Quantum Max Cut on a graph with 10 vertices and 16 edges, with weights

On 10 qubits, hᵢⱼ = (1 − SWAPᵢⱼ)/2 projects on a singlet. Bound the top eigenvalue λ of Σ w hᵢⱼ over the 16 edges:
w = 3 on 4–8, 5–10
w = 2 on 1–2, 2–3, 2–8, 4–5, 5–6, 6–7, 6–9, 8–10
w = 1 on 1–5, 3–4, 3–5, 7–8, 8–9, 9–10

Bounds are rounded outwards (lower ones down, upper ones up). Percentages come from the printed bounds, and the share of λ that the matching achieves is rounded down.

Any state's score bounds λ from below. A maximum cut, {1,3,6,8,10} | {2,4,5,7,9}, misses 4–5, 8–10, and scores 24/2 as a product state. Singlets on the matching 1–2, 4–8, 5–10, 6–9 leave 1/4 on the other edges, and score 10 + 18/4 = 14.5.

From above, a star of d edges has Σh ≤ (d+1)/2, so the positive parts of 2⟨h⟩ − 1 form a fractional matching. Its dual, yᵢ + yⱼ ≥ w with y = 2 on {2,4,5,6} and 1 on {8,10} (0 elsewhere), gives λ ≤ (28 + 10)/2 = 19.

Squares of Hermitian operators are nonnegative, and expand by h² = h and {hᵢⱼ, hᵢₖ} = (hᵢⱼ + hᵢₖ − hⱼₖ)/2. Images are under (1 7)(2 6)(3 9)(4 10)(5 8).
  (7 − 4(h₁,₂ + h₂,₃) − 2h₂,₈)² = 49 − 28(h₁,₂ + h₂,₃) − 16h₂,₈ − 8h₁,₃ − 4(h₁,₈ + h₃,₈), weight 21, 2 images
  (8 − 4h₃,₄ − 3h₄,₅ − 5h₄,₈)² = 64 − 32h₃,₄ − 25.5h₄,₅ − 37.5h₄,₈ − 6h₃,₅ − 10h₃,₈ − 7.5h₅,₈, weight 8, 2 images
  (6 − 2(h₁,₅ + h₄,₅) − (h₃,₅ + h₅,₆) − 4h₅,₁₀)² = 36 − 12(h₁,₅ + h₄,₅) − 6.5(h₃,₅ + h₅,₆) − 20h₅,₁₀ − (h₁,₃ + h₁,₆ + h₃,₄ + h₄,₆) − 2(h₁,₄ + h₃,₁₀ + h₆,₁₀) − 4(h₁,₁₀ + h₄,₁₀) − 0.5h₃,₆, weight 8, 2 images
  (9 − 2(h₁,₅ + h₃,₅ + h₅,₆) − 3h₄,₅ − 5h₅,₁₀)² = 81 − 20(h₁,₅ + h₃,₅ + h₅,₆) − 28.5h₄,₅ − 42.5h₅,₁₀ − 2(h₁,₃ + h₁,₆ + h₃,₆) − 3(h₁,₄ + h₃,₄ + h₄,₆) − 5(h₁,₁₀ + h₃,₁₀ + h₆,₁₀) − 7.5h₄,₁₀, weight 10, 2 images
The weighted sum is ≥ 0, with constant 2×21×49 + 2×8×64 + 2×8×36 + 2×10×81 = 5278. Dropping non-edges, each coefficient of −h should reach 294w:
  1–2, 6–7: 21×28 = 588
  1–5, 7–8: 8×12 + 10×20 = 296
  2–3, 6–9: 21×28 = 588
  2–8, 5–6: 21×16 + 8×6.5 + 10×20 = 588
  3–4, 9–10: 8×32 + 8×1 + 10×3 = 294
  3–5, 8–9: 8×6 + 8×6.5 + 10×20 = 300
  4–5, 8–10: 8×25.5 + 8×12 + 10×28.5 = 585, short by 3 each
  4–8, 5–10: 8×37.5 + 8×20 + 10×42.5 = 885
Since h ≤ 1, λ ≤ (5278 + 6)/294 < 17.9728.

Diagonalization certifies 16.91644 ≤ λ ≤ 16.91645. Measured from the lower end, the stars are 12% off and these squares 6.2%. At level k of a hierarchy, a semidefinite program finds the best sum of squares of degree-k polynomials in Paulis or swaps:
  Pauli level 1 (25 moments): λ ≤ 23.6046, 40% off
  swap level 1 (355 moments): λ ≤ 17.0387, 0.72% off
  Pauli level 2 (355 moments, 0.2 s): λ ≤ 16.9477, 0.18% off
  swap level 1 plus products of two edges (1342 moments, 3 s): λ ≤ 16.91645, <0.001% off

Uncertified ⟨h⟩ at swap level 1 (in brackets, the top eigenstate), for one edge of each symmetry class: 0.71 (0.72) on 1–2, 0.41 (0.38) on 1–5, 0.73 (0.73) on 2–3, 0.47 (0.46) on 2–8, 0.53 (0.49) on 3–4, 0.33 (0.33) on 3–5, 0.46 (0.43) on 4–5, 0.84 (0.86) on 4–8. The relaxation puts 12.013 on the 36 pairs within {1…6,8,9,10}, where a total spin ≥ 1/2 allows (9 − 1)(9 + 3)/8 = 12. That constraint with its symmetry images gives 17.0370, closing 1% of the gap.

Total spin 5 scores 0. For each lower total spin S, the top eigenvalue, and its bound from swap level 1 with ⟨hS²⟩ = S(S+1)⟨h⟩ imposed:
  S = 4, irrep [9,1], dimension 10 − 1 = 9: x/2 ≈ 6.554, where x⁴ − 28x³ + 263x² − 984x + 1250 = 0; bound 6.554
  S = 3, irrep [8,2], dimension 45 − 10 = 35: 11.575; bound 11.757
  S = 2, irrep [7,3], dimension 120 − 45 = 75: 14.148; bound 14.983
  S = 1, irrep [6,4], dimension 210 − 120 = 90: 16.645; bound 16.778
  S = 0, irrep [5,5], dimension 252 − 210 = 42: 16.916; bound 17.006
Only S = 0 has a bound reaching λ.

By the printed squares alone, the matching achieves 14.5/17.9728 ≥ 80.6% of λ.